A sum of squares for two coupled anharmonic coordinates

(a) A particle in two dimensions has H = −∇² + V with V = x⁴/4 + 9y⁴ − x²/4 − xy/4 + y²/4 (ħ²/2m = 1). E₀ is its lowest energy. Enclose E₀ between a sum of squares and a Gaussian.
(b) As in (a), with V = x⁴ + 9y⁴ − x²/4 − xy/4 + y²/4.
(c) As in (a), with V = 4x⁴ + 9y⁴ − x²/4 − xy/4 + y²/4.

Bounds are rounded outwards (lower ones down, upper ones up). Gaps and percentages come from the rounded numbers as printed.

(a) For any real vector field W, H = ΣAᵢ†Aᵢ + U with Aᵢ = ∂ᵢ + Wᵢ and U = V + div W − |W|². So E₀ ≥ min U.

W = (x/2, y/2) has div W = 1 and |W|² = x²/4 + y²/4, so
  U = x⁴/4 + 9y⁴ − x²/2 − xy/4 + 1
    = (1/4)(x² − 2y² − 1)² + 8(y² − 1/16)² + (xy − 1/8)² + 45/64
and E₀ ≥ 45/64 > 0.70.

W = (x/2, 2y) has div W = 5/2 and |W|² = x²/4 + 4y², so
  U = x⁴/4 + 9y⁴ − x²/2 − xy/4 − 15y²/4 + 5/2
    = (1/4)(x² − y² − 1)² + (35/4)(y² − 17/70)² + (1/2)(xy − 1/4)² + 1907/1120
and E₀ ≥ 1907/1120 > 1.70.

W = (x/2 − y/20, 9y/4 − x/20) has div W = 11/4 and |W|² = 101x²/400 − 11xy/40 + 1013y²/200, so
  U = x⁴/4 + 9y⁴ − 201x²/400 + xy/40 − 963y²/200 + 11/4
    = (1/4)(x² − 2y²/5 − 201/200)² + (224/25)(y² − 627/2240)² + (1/5)(xy + 1/16)² + 100503/56000
and E₀ ≥ 100503/56000 > 1.79.

Upper bound. Let ψ² be Gaussian with covariance C = [[α, κ], [κ, β]] and mean 0, so that its kinetic energy is tr C⁻¹/4. Here ⟨V⟩ = 3α²/4 + 27β² − α/4 − κ/4 + β/4. With α = 2/3, β = 1/6 and κ = 0, E₀ ≤ (3/8 + 3/2) + (1/3 + 3/4 − 1/6 + 1/24) = 17/6 < 2.84.

So 1.79 ≤ E₀ ≤ 2.84, a gap of 37% of the zero-point energy (2.84). Numerically (uncertified) E₀ ≈ 2.763. On the same scale the lower bounds 0.70, 1.70 and 1.79 miss it by 73%, 37% and 34%, and the upper by 2.7%.

(b) W = (x, y) has div W = 2 and |W|² = x² + y², so
  U = x⁴ + 9y⁴ − 5x²/4 − xy/4 − 3y²/4 + 2
    = (x² − y²/2 − 5/8)² + (35/4)(y² − 11/140)² + (xy − 1/8)² + 3449/2240
and E₀ ≥ 3449/2240 > 1.539.

W = (x, 2y) has div W = 3 and |W|² = x² + 4y², so
  U = x⁴ + 9y⁴ − 5x²/4 − xy/4 − 15y²/4 + 3
    = (x² − y²/2 − 5/8)² + (35/4)(y² − 1/4)² + (xy − 1/8)² + 131/64
and E₀ ≥ 131/64 > 2.046.

W = (x − y/20, 2y − x/20) has div W = 3 and |W|² = 401x²/400 − 3xy/10 + 1601y²/400, so
  U = x⁴ + 9y⁴ − 501x²/400 + xy/20 − 1501y²/400 + 3
    = (x² − y²/40 − 101/160)² + (14399/1600)(y² − 717/3388)² + (1/20)(xy + 1/2)² + x²/100 + y²/40 + 118497/54208
and E₀ ≥ 118497/54208 > 2.185.

Upper bound. Here ⟨V⟩ = 3α² + 27β² − α/4 − κ/4 + β/4. With α = 1/3, β = 1/6 and κ = 0, E₀ ≤ (3/4 + 3/2) + (1/3 + 3/4 − 1/12 + 1/24) = 79/24 < 3.292.

So 2.185 ≤ E₀ ≤ 3.292, a gap of 34% of the zero-point energy (3.24). Numerically (uncertified) E₀ ≈ 3.2160. On the same scale the lower bounds 1.539, 2.046 and 2.185 miss it by 52%, 36% and 32%, and the upper by 2.3%.

(c) W = (3x/2, 3y/2) has div W = 3 and |W|² = 9x²/4 + 9y²/4, so
  U = 4x⁴ + 9y⁴ − 5x²/2 − xy/4 − 2y² + 3
    = 4(x² − y²/16 − 5/16)² + (575/64)(y² − 3/25)² + (1/2)(xy − 1/4)² + 1959/800
and E₀ ≥ 1959/800 > 2.44.

W = (3x/2, 2y) has div W = 7/2 and |W|² = 9x²/4 + 4y², so
  U = 4x⁴ + 9y⁴ − 5x²/2 − xy/4 − 15y²/4 + 7/2
    = 4(x² − y²/8 − 5/16)² + (143/16)(y² − 5/22)² + (xy − 1/8)² + 1853/704
and E₀ ≥ 1853/704 > 2.63.

Upper bound. Here ⟨V⟩ = 12α² + 27β² − α/4 − κ/4 + β/4. With α = 1/4, β = 1/6 and κ = 0, E₀ ≤ (1 + 3/2) + (3/4 + 3/4 − 1/16 + 1/24) = 191/48 < 3.98.

So 2.63 ≤ E₀ ≤ 3.98, a gap of 35% of the zero-point energy (3.88). Numerically (uncertified) E₀ ≈ 3.874. On the same scale the lower bounds 2.44 and 2.63 miss it by 37% and 32%, and the upper by 2.7%.